A Delsarte–Yudin test of an extended cyclic code of length 13 and dimension 8 over GF(2) as a ground state of 1/(r² + 1) on S¹²

N = 256 classical particles lie on the unit sphere in ℝ¹³, and r is the chord between two. The energy E sums 1/(r² + 1) over all 32640 pairs, and E₀ is its minimum. The candidate is the sequences of length 12 over GF(2) that obey the linear recurrence with characteristic polynomial z⁸ + z⁶ + z² + 1, each followed by its sum, with each symbol replaced by ±1 and the whole vector normalized.

Bounds are rounded outwards (lower ones down, upper ones up). Unlike other decimals, differences from a bound (also as percentages) use its printed value, and shares of the slack are rounded so that they add up.

Words that differ in w places have the inner product 1 − (2/13)w. The code is linear, and listing it gives each word's partners as 6 at w = 2, 31 at w = 4, 132 at w = 6, 63 at w = 8, 22 at w = 10, 1 at w = 12.

With t = x·y = 1 − r²/2, a pair has f(t) = 1/(3 − 2t). The zonal polynomials of S¹² are P₁ = t, P₂ = (13t² − 1)/12, P₃ = (5t³ − t)/4, P₄ = (85t⁴ − 30t² + 1)/56, P₅ = (323t⁵ − 170t³ + 15t)/168, P₆ = (2261t⁶ − 1615t⁴ + 255t² − 5)/896, … Decimals are calculated from unrounded values, and then rounded.
t | partners n | f | P₂ | P₃ | P₄ | P₅
−11/13 | 1 | 13/61 | 9/13 | −1199/2197 | 82447/199927 | −0.29646
−7/13 | 22 | 13/53 | 3/13 | −133/2197 | −1973/199927 | 8493/371293
−3/13 | 63 | 13/45 | −1/39 | 93/2197 | −1273/199927 | −0.0094269
1/13 | 132 | 13/37 | −1/13 | −41/2197 | 421/28561 | 2381/371293
5/13 | 31 | 13/29 | 1/13 | −55/2197 | −5633/199927 | −0.0070507
9/13 | 6 | 13/21 | 17/39 | 531/2197 | 21947/199927 | 82683/2599051
So E/N = ½ Σ n f = 43.89928. The candidate's structure factors S_k = 1 + Σ n P_k are S₁ = 0, S₂ = 0, S₃ = 0, S₄ = 504832/199927, S₅ = 1.4317, S₆ = 0.82545, so it's a 3-design. Any configuration's S_k are sums of squares, and for h = Σ c_k P_k,
2E/N = 256c₀ − h(1) + Σ n (f − h) + Σ_(k≥1) c_k S_k.
A bound needs h ≤ f and c₁, c₂, … ≥ 0.

In an ideal 5-design, the 255 partners would have Σt = −1, Σt² = 243/13, Σt³ = −1, Σt⁴ = 191/65, Σt⁵ = −1. Gauss quadrature puts them at the roots of 380t³ + 195t² − 50t − 13, that is at −0.6355, −0.1788, 0.3011, with weights 11.89, 138.88, 104.23. Let h touch f nearby. The divided differences of f at −2/3, −2/3, −1/3, −1/3, 1/3, 1/3 are
order 0: 3/13, 3/13, 3/11, 3/11, 3/7, 3/7
order 1: 18/169, 18/143, 18/121, 18/77, 18/49
order 2: 108/1859, 108/1573, 108/847, 108/539
order 3: 648/20449, 648/11011, 648/5929
order 4: 3888/143143, 3888/77077
order 5: 23328/1002001
Newton's products expand as
t + 2/3 = 2/3 + P₁
(t + 2/3)² = 61/117 + (4/3) P₁ + (12/13) P₂
(t + 2/3)²(t + 1/3) = 97/351 + (49/45) P₁ + (20/13) P₂ + (4/5) P₃
(t + 2/3)²(t + 1/3)² = 926/5265 + (38/45) P₁ + (1100/663) P₂ + (8/5) P₃ + (56/85) P₄
(t + 2/3)²(t + 1/3)²(t − 1/3) = 20/3159 + (796/6885) P₁ + (1012/1989) P₂ + (892/855) P₃ + (56/51) P₄ + (168/323) P₅
So h = 0.3457462 + 0.2441034 P₁ + 0.1592886 P₂ + 0.09309843 P₃ + (31104/715715) P₄ + 0.01210922 P₅. The slack f − h = (23328/1002001)(t + 2/3)²(t + 1/3)²(t − 1/3)²/(3/2 − t) is nonnegative on [−1, 1). Hence E₀/N ≥ (256c₀ − h(1))/2 ≈ (256 × 0.3457462 − 0.8978045)/2, and
43.8066 ≤ E₀/N ≤ 43.8993.

These bounds differ by 0.0927, which is 46% of the 0.203 saved over random positions. Of the slack, 0.1% comes from t = −11/13, 0.1% from t = −7/13, 0.3% from t = −3/13, 7.1% from t = 1/13, 0.5% from t = 5/13, 23.4% from t = 9/13, 59.2% from S₄ and 9.3% from S₅. The candidate is not a ground state: numerical descent reaches a verified E/N ≤ 43.8121, which is below the candidate's E/N by 0.0872, or 94% of the gap. So 43.8066 ≤ E₀/N ≤ 43.8121.

Lower degrees give 42.3 (degree 1, contacts at −0.004), 43.25 (degree 2, contacts at −1, 0.07), 43.76 (degree 3, contacts at −0.296, 0.247) and 43.801 (degree 4, contacts at −1, −0.238, 0.281).